Two-electron density-matrix bounds for AsO, (7e, 6o)

The bond length is set to 1.62 Å. H is the Coulomb Hamiltonian of 7 electrons in the 6 natural orbitals of a ²B₂ CASSCF/def2-TZVP solution, with 17 inner orbitals (10 a₁, 1 a₂, 3 b₁, 3 b₂) kept full. This finite model is defined by its integrals in double precision, and its lower bounds say nothing about the continuum.

Orbitals (C2v labels; main atomic weights):
1 (b₂): π; O 2p 76%, As 4p 23%
2 (a₁): σ; O 2p 70%, As 4p 26%
3 (b₁): π; O 2p 71%, As 4p 28%
4 (b₂): π*; As 4p 77%, O 2p 22%
5 (b₁): π*; As 4p 64%, O 2p 27%
6 (a₁): σ*; As 4p 48%, O 2p 18%, non-valence 18%

The determinant Φ with occupations |222100⟩ and unpaired spins up lies at −2309.0366 hartree. E is H's lowest doublet eigenvalue, in millihartree (mEh) from there, and −E will be called the correlation energy. How closely does each positivity condition bound E, and what does it forbid?

Energy bounds are rounded outwards (lower ones down, upper ones up). The gaps and percentages that follow come from the printed numbers, and are rounded down where marked ≥.

⟨H⟩ is linear in the one- and two-electron density matrices (the moments), so its minimum under conditions that every state obeys is a lower bound, here certified in interval arithmetic. The minimizing moments are called the optimum. With annihilators a, occupations n = a†a and their total N, ⟨B†B⟩ ≥ 0 for any linear combination B of monomials aa (D), a†a† (Q) or a†a (G). For aaa (T1) or a†aa (T2), the three-electron terms cancel in ⟨B†B + BB†⟩ ≥ 0. With S_z = S = 1/2, the sum rules are ⟨X(N↑ − 4)⟩ = ⟨X(N↓ − 3)⟩ = ⟨XS₊⟩ = 0 for X = 1 or a†a. They fix 6 ↑↑, 12 ↑↓ and 3 ↓↓ electron pairs, and 1, 6 and 3 hole pairs. The 276 distinct moments fill blocks of these sizes.
operators | A₁ | A₂ | B₁ | B₂
D, Q, ΔS_z = 0 | 12 | 8 | 8 | 8
D, Q, ΔS_z = ±1 | 3 | 4 | 4 | 4
G, ΔS_z = 0 | 24 | 16 | 16 | 16
G, ΔS_z = ±1 | 12 | 8 | 8 | 8
T1, ΔS_z = ±1/2 | 22 | 24 | 22 | 22
T1, ΔS_z = ±3/2 | 4 | 8 | 4 | 4
T2, ΔS_z = ±1/2 | 78 | 72 | 78 | 78
T2, ΔS_z = ±3/2 | 22 | 24 | 22 | 22

H couples Φ by V = 166 mEh to a function with occupations |220120⟩ that lies Δ = 717 above it, so those two alone reach about Δ/2 − √(V² + Δ²/4) = −37. Full CI (54 ²B₂ functions) gives a state Ψ with the leading weights |222100⟩ 0.930, |220120⟩ 0.025, |121210⟩ 0.015, |211111⟩ 0.014, |202102⟩ 0.0061, |112201⟩ 0.0053 and occupations 1.976, 1.964, 1.914, 1.023, 0.086, 0.036. Ψ proves E ≤ −101.289 and is numerically exact, so a lower bound's gap to that is its own slack. Among cheaper upper bounds, CISD (23 functions) gives −94.1, CISDT (44 functions) gives −96.7 and CISDTQ (53 functions) gives −100.96, with excitations counted by orbital occupations.

In the ladder, Pauli caps each spin orbital at one electron. An eigenvalue is the least value of a condition's mean square over B with coefficients of norm 1, and the last column has those below −10⁻⁵ of the next two conditions, at each optimum.
conditions | E ≥ | gap | gap over −E | seconds | eigenvalues
D | −2326 | 2224.711 | 2196% | 0.06 | Q −2.5, G −8.8
D+Pauli | −2043 | 1941.711 | 1917% | 0.04 | Q −1.0, G −3.9
DQ | −510 | 408.711 | 404% | 0.06 | G −0.94, T1 −0.29
DG | −107.59 | 6.301 | 6.2% | 0.1 | Q −0.017, T1 −0.012
DQG | −105.24 | 3.951 | 3.9% | 0.1 | T1 −0.0025, T2 −0.0046
DQG+T1 | −104.22 | 2.931 | 2.9% | 0.2 | T2 −0.0026
DQG+T2 | −101.768 | 0.479 | 0.47% | 0.9 | –
DQG+T1+T2 | −101.768 | 0.479 | 0.47% | 1.1 | –

D alone lets orbital 2 [σ] hold 2.63 electrons, and Pauli closes 13% of the D gap.

The D+Pauli optimum violates Q, for example on orbital 4 [π*]. For B = a†₄↑a†₄↓, B†B = (1−n₄↑)(1−n₄↓) = 1 − n₄↑ − n₄↓ + n₄↑n₄↓ has the rounded mean 0.000 in Ψ, but −0.387 in that optimum. In all, Q closes 79% of the D+Pauli gap. Imposing this inequality alone gives E ≥ −2005, or 2.5% of the gain from Q.

The DQ optimum violates G, for example on orbitals 2 [σ], 3 [π], 5 [π*] and 6 [σ*]. Take B₁ = a†₅↓a₃↓, B₂ = a†₃↑a₅↑ and B₃ = a†₂↓a₆↓.
rounded mean of | Ψ | DQ
B₁†B₁ = n₃↓(1−n₅↓) = n₃↓ − n₃↓n₅↓ | 0.958 | 0.855
B₂†B₂ = (1−n₃↑)n₅↑ = n₅↑ − n₃↑n₅↑ | 0.044 | 0.143
B₃†B₃ = (1−n₂↓)n₆↓ = n₆↓ − n₂↓n₆↓ | 0.017 | 0.143
B₁†B₂ = a†₃↓a₅↓a†₃↑a₅↑ = a†₃↑a†₃↓a₅↓a₅↑ | −0.157 | −0.353
B₁†B₃ = a†₃↓a₅↓a†₂↓a₆↓ = −a†₂↓a†₃↓a₆↓a₅↓ | 0.049 | 0.348
B₂†B₃ = a†₅↑a₃↑a†₂↓a₆↓ = −a†₂↓a†₅↑a₆↓a₃↑ | −0.016 | −0.001
For B = B₁ + B₂ − B₃, the last column gives ⟨B†B⟩ = 0.855 + 0.143 + 0.143 − 2×0.353 − 2×0.348 + 2×0.001 = −0.259, against 0.639 in Ψ. In all, G closes 99.0% of the DQ gap. Imposing this 3×3 block alone gives E ≥ −493, or 4.2% of the gain from G. All of G on these 4 orbitals gives E ≥ −343, or 41% of that gain.

The DG optimum violates Q, for example on orbitals 2 [σ] and 6 [σ*]. Take B₁ = a†₆↑a†₆↓ and B₂ = a†₂↑a†₂↓.
rounded mean of | Ψ | DG
B₁†B₁ = (1−n₆↑)(1−n₆↓) = 1 − n₆↑ − n₆↓ + n₆↑n₆↓ | 0.9716 | 0.9711
B₂†B₂ = (1−n₂↑)(1−n₂↓) = 1 − n₂↑ − n₂↓ + n₂↑n₂↓ | 0.0074 | 0.0072
B₁†B₂ = a₆↓a₆↑a†₂↑a†₂↓ = a†₂↑a†₂↓a₆↓a₆↑ | −0.0819 | −0.0966
In the last column the cross term's size exceeds the Cauchy–Schwarz limit √(0.9711×0.0072) = 0.0836. For B = B₁ + 8B₂, ⟨B†B⟩ = 0.9711 + 64×0.0072 − 16×0.0966 = −0.1137, against 0.1348 in Ψ. In all, Q closes 37% of the DG gap. Imposing this 2×2 block alone gives E ≥ −107.43, or 6.8% of the gain from Q. All of Q on these 2 orbitals gives E ≥ −107.37, or 9.4% of that gain.

The DQG optimum violates T1, for example on orbitals 1 [π], 2 [σ] and 6 [σ*]. For B = a₆↑a₂↑a₁↓ (braces are anticommutators), {B†, B} = n₁↓n₂↑n₆↑ + (1−n₁↓)(1−n₂↑)(1−n₆↑) = 1 − n₁↓ − n₂↑ − n₆↑ + n₁↓n₂↑ + n₁↓n₆↑ + n₂↑n₆↑ has the mean 0.0009 in Ψ, but −0.0008 in that optimum. In all, T1 closes 26% of the DQG gap. Imposing this inequality alone gives E ≥ −105.22, or 2.0% of the gain from T1. All of T1 on these 3 orbitals gives E ≥ −105.13, or 11% of that gain.

The DQG optimum violates T2, for example on orbitals 2 [σ], 5 [π*] and 6 [σ*]. For B = a†₅↓a₆↑a₂↑, {B†, B} = n₂↑(1−n₅↓)n₆↑ + (1−n₂↑)n₅↓(1−n₆↑) = n₅↓ − n₂↑n₅↓ + n₂↑n₆↑ − n₅↓n₆↑ has the mean 0.0008 in Ψ, but −0.0010 in that optimum. In all, T2 closes 88% of the DQG gap. Imposing this inequality alone gains next to nothing. All of T2 on these 3 orbitals gives E ≥ −105.10, or 4.0% of the gain from T2.

The DQG+T1 optimum violates T2, for example on orbitals 1 [π], 2 [σ], 5 [π*] and 6 [σ*]. Take B₁ = a†₅↑a₅↓a₂↓, B₂ = a†₁↑a₂↓a₁↓ and B₃ = a†₆↑a₆↓a₂↓.
rounded mean of | Ψ | DQG+T1
{B₁†, B₁} = n₂↓(1−n₅↑)n₅↓ + (1−n₂↓)n₅↑(1−n₅↓) = n₅↑ − n₂↓n₅↑ + n₂↓n₅↓ − n₅↑n₅↓ | 0.01459 | 0.01564
{B₂†, B₂} = (1−n₁↑)n₁↓n₂↓ + n₁↑(1−n₁↓)(1−n₂↓) | 0.00356 | 0.00343
{B₃†, B₃} = n₂↓(1−n₆↑)n₆↓ + (1−n₂↓)n₆↑(1−n₆↓) | 0.00112 | 0.00098
{B₁†, B₂} = −[n₂↓ + (1−n₂↓)]a†₁↑a†₅↓a₅↑a₁↓ = −a†₁↑a†₅↓a₅↑a₁↓ | −0.00180 | −0.00208
{B₁†, B₃} = [n₂↓ + (1−n₂↓)]a†₅↓a†₆↑a₆↓a₅↑ = a†₅↓a†₆↑a₆↓a₅↑ | −0.00295 | −0.00340
{B₂†, B₃} = −[n₂↓ + (1−n₂↓)]a†₁↓a†₆↑a₆↓a₁↑ = −a†₁↓a†₆↑a₆↓a₁↑ | −0.00059 | −0.00073
For B = B₁ + B₂ + 4B₃, the last column gives ⟨B†B + BB†⟩ = 0.01564 + 0.00343 + 16×0.00098 − 2×0.00208 − 8×0.00340 − 8×0.00073 = −0.00245, against 0.00415 in Ψ. In all, T2 closes 84% of the DQG+T1 gap. Imposing this 3×3 block alone gives E ≥ −104.20, or 0.8% of the gain from T2. All of T2 on these 4 orbitals gives E ≥ −104.20, or 0.8% of that gain.

The optima's moments, here and above, are uncertified. In this selection, n with no arrow counts both spins, and S is an orbital's spin.
rounded mean of | Ψ | DQG+T1+T2 | DQG+T1 | DQG | DQ
n₁ | 1.976 | 1.976 | 1.974 | 1.973 | 1.822
n₂ | 1.964 | 1.963 | 1.962 | 1.961 | 1.715
n₃ | 1.914 | 1.914 | 1.908 | 1.906 | 1.712
n₄ | 1.023 | 1.023 | 1.025 | 1.024 | 1.173
n₅ | 0.086 | 0.087 | 0.093 | 0.097 | 0.292
n₆ | 0.036 | 0.037 | 0.039 | 0.039 | 0.286
a†₅↑a†₅↓a₃↓a₃↑ | −0.157 | −0.157 | −0.164 | −0.167 | −0.353
a†₆↑a†₆↓a₂↓a₂↑ | −0.082 | −0.084 | −0.086 | −0.090 | −0.348
a†₅↑a†₅↓a₁↓a₁↑ | −0.017 | −0.017 | −0.016 | −0.021 | −0.009
S₃·S₅ | −0.020 | −0.020 | −0.021 | −0.020 | −0.002
S₂·S₆ | −0.014 | −0.013 | −0.015 | −0.014 | 0.000

So −101.768 ≤ E ≤ −101.289. CISD provably holds at least 94.1/105.24 ≥ 89.4% of the correlation energy by DQG, and 94.1/101.768 ≥ 92.4% by DQG+T1+T2.